A rank-one comparison for the transverse-field Ising model on two triangles that share a side

Each site has a spin ½ with Pauli matrices X, Y, Z, and a string is a product of these. Enclose the lowest eigenvalue E₀ of
  (a) H = 2Z₁Z₂ + 2Z₁Z₃ + 2Z₂Z₃ + 2Z₂Z₄ + 2Z₃Z₄ − 2X₁ − 3X₂ − 3X₃ − 2X₄
  (b) H = 2Z₁Z₂ + 2Z₁Z₃ + 2Z₂Z₃ + 2Z₂Z₄ + 2Z₃Z₄ − 5X₁ − 4X₂ − 4X₃ − 5X₄
  (c) H = −Z₁Z₂ − Z₁Z₃ − Z₂Z₃ − Z₂Z₄ − Z₃Z₄ − 2X₁ − 2X₂ − 2X₃ − 2X₄

Bounds, including intermediate ones, are rounded outwards (lower ones down, upper ones up). Percentages come from the rounded numbers as printed.

(a) Write H = T + V, with T the field. Flipping all spins changes neither. In the Z basis and in binary order from all up, with the first spin kept up, V = 10, 2, −2, −2, −2, −2, −6, 2. Adding the two minima gives E₀ ≥ −10 − 6 = −16.

By Perron–Frobenius the ground state is even under that flip, and an even excitation of T's ground state φ reverses at least two X's. In the even sector, T's lowest level is −10 and its next is Δ = 2(2 + 2) = 8 higher, so there T ≥ −2 − 8|φ⟩⟨φ|. With D = V + 9.78, this gives H + 11.78 ≥ D − Δ|φ⟩⟨φ|. As D is positive, the right side is nonnegative just when ⟨φ|D⁻¹|φ⟩ ≤ 1/Δ, and φ weights all configurations equally. Counting equal values of V together, 8⟨φ|D⁻¹|φ⟩ is
  1/3.78 + 4/7.78 + 2/11.78 + 1/19.78 ≤ 0.9991 ≤ 8/8,
which proves E₀ ≥ −11.78.

For an upper bound, start from the state with X₁ = X₂ = X₃ = X₄ = 1. With c = cos θ and s = sin θ, U = exp(iθG/2) has U†PU = cP + i·sPG if P anticommutes with G. Apply U in turn for
  G = Z₃Y₄, c₁ = 12/13, s₁ = −5/13
  G = Y₁Z₃, c₂ = 12/13, s₂ = −5/13
  G = Y₁Z₂, c₃ = 24/25, s₃ = −7/25
  G = Z₂Y₄, c₄ = 24/25, s₄ = −7/25
Only products of the fixed strings have nonzero means in the starting state, so ⟨Z₁Z₂⟩ = c₂s₃ = −84/325, ⟨Z₁Z₃⟩ = s₂c₃ = −24/65, ⟨Z₂Z₃⟩ = 0, ⟨Z₂Z₄⟩ = c₁s₄ = −84/325, ⟨Z₃Z₄⟩ = s₁c₄ = −24/65, ⟨X₁⟩ = c₂c₃ = 288/325, ⟨X₂⟩ = c₃c₄ = 576/625, ⟨X₃⟩ = c₁c₂ = 144/169, ⟨X₄⟩ = c₁c₄ = 288/325. This gives ⟨H⟩ = 2·(−84/325) + 2·(−24/65) + 2·(−84/325) + 2·(−24/65) − 2·(288/325) − 3·(576/625) − 3·(144/169) − 2·(288/325) ≤ −11.3763.

Hence −11.78 ≤ E₀ ≤ −11.3763, a gap of 29% of the trial energy's depth below the lowest level of the field alone (at −10). Numerically (uncertified) E₀ ≈ −11.4466, so the lower bound has 83% of the slack.

(b) Now V = 10, 2, −2, −2, −2, −2, −6, 2. Adding the two minima gives E₀ ≥ −18 − 6 = −24.

In the even sector, T's lowest level is −18 and its next is Δ = 2(4 + 4) = 16 higher, so there T ≥ −2 − 16|φ⟩⟨φ|. With D = V + 17, this gives H + 19 ≥ D − Δ|φ⟩⟨φ|. Then 8⟨φ|D⁻¹|φ⟩ is
  1/11 + 4/15 + 2/19 + 1/27 ≤ 0.4999 ≤ 8/16,
which proves E₀ ≥ −19.

For an upper bound, start from the state with X₁ = X₂ = X₃ = X₄ = 1. Apply U in turn for
  G = Y₂Z₃, c₁ = 24/25, s₁ = −7/25
  G = Y₂Z₄, c₂ = 40/41, s₂ = −9/41
  G = Z₁Y₃, c₃ = 40/41, s₃ = −9/41
Then ⟨Z₁Z₂⟩ = ⟨Z₃Z₄⟩ = 0, ⟨Z₁Z₃⟩ = c₁s₃ = −216/1025, ⟨Z₂Z₃⟩ = s₁c₂c₃ = −448/1681, ⟨Z₂Z₄⟩ = c₁s₂ = −216/1025, ⟨X₁⟩ = c₃ = 40/41, ⟨X₂⟩ = c₁c₂ = 192/205, ⟨X₃⟩ = c₁c₃ = 192/205, ⟨X₄⟩ = c₂ = 40/41. This gives ⟨H⟩ = 2·(−216/1025) + 2·(−448/1681) + 2·(−216/1025) − 5·(40/41) − 4·(192/205) − 4·(192/205) − 5·(40/41) ≤ −18.6247.

Hence −19 ≤ E₀ ≤ −18.6247, a gap of 60% of the trial energy's depth below the lowest level of the field alone (at −18). Numerically E₀ ≈ −18.8973, so the upper bound has 73% of the slack.

(c) Now V = −5, −1, 1, 1, 1, 1, 3, −1. Adding the two minima gives E₀ ≥ −8 − 5 = −13.

In the even sector, T's lowest level is −8 and its next is Δ = 2(2 + 2) = 8 higher, so there T ≥ −8|φ⟩⟨φ|. With D = V + 8.89, this gives H + 8.89 ≥ D − Δ|φ⟩⟨φ|. Then 8⟨φ|D⁻¹|φ⟩ is
  1/3.89 + 2/7.89 + 4/9.89 + 1/11.89 ≤ 0.9992 ≤ 8/8,
which proves E₀ ≥ −8.89.

For an upper bound, start from the state with X₁ = X₂ = X₃ = X₄ = 1. Apply U in turn for
  G = Z₃Y₄, c₁ = 24/25, s₁ = 7/25
  G = Y₂Z₃, c₂ = 24/25, s₂ = 7/25
  G = Y₁Z₃, c₃ = 24/25, s₃ = 7/25
  G = Y₂Z₄, c₄ = 24/25, s₄ = 7/25
Then ⟨Z₁Z₂⟩ = s₂s₃c₄ + s₁c₂s₃s₄ = 37632/390625, ⟨Z₁Z₃⟩ = s₃ = 7/25, ⟨Z₂Z₃⟩ = s₂c₄ + s₁c₂s₄ = 5376/15625, ⟨Z₂Z₄⟩ = s₁s₂c₄ + c₂s₄ = 5376/15625, ⟨Z₃Z₄⟩ = s₁ = 7/25, ⟨X₁⟩ = c₃ = 24/25, ⟨X₂⟩ = c₂c₄ − s₁s₂s₄ = 14057/15625, ⟨X₃⟩ = c₁c₂c₃ = 13824/15625, ⟨X₄⟩ = c₁c₄ = 576/625. This gives ⟨H⟩ = −37632/390625 − 7/25 − 5376/15625 − 5376/15625 − 7/25 − 2·(24/25) − 2·(14057/15625) − 2·(13824/15625) − 2·(576/625) ≤ −8.6764.

Hence −8.89 ≤ E₀ ≤ −8.6764, a gap of 32% of the trial energy's depth below the lowest level of the field alone (at −8). Numerically E₀ ≈ −8.8570, so the upper bound has 85% of the slack.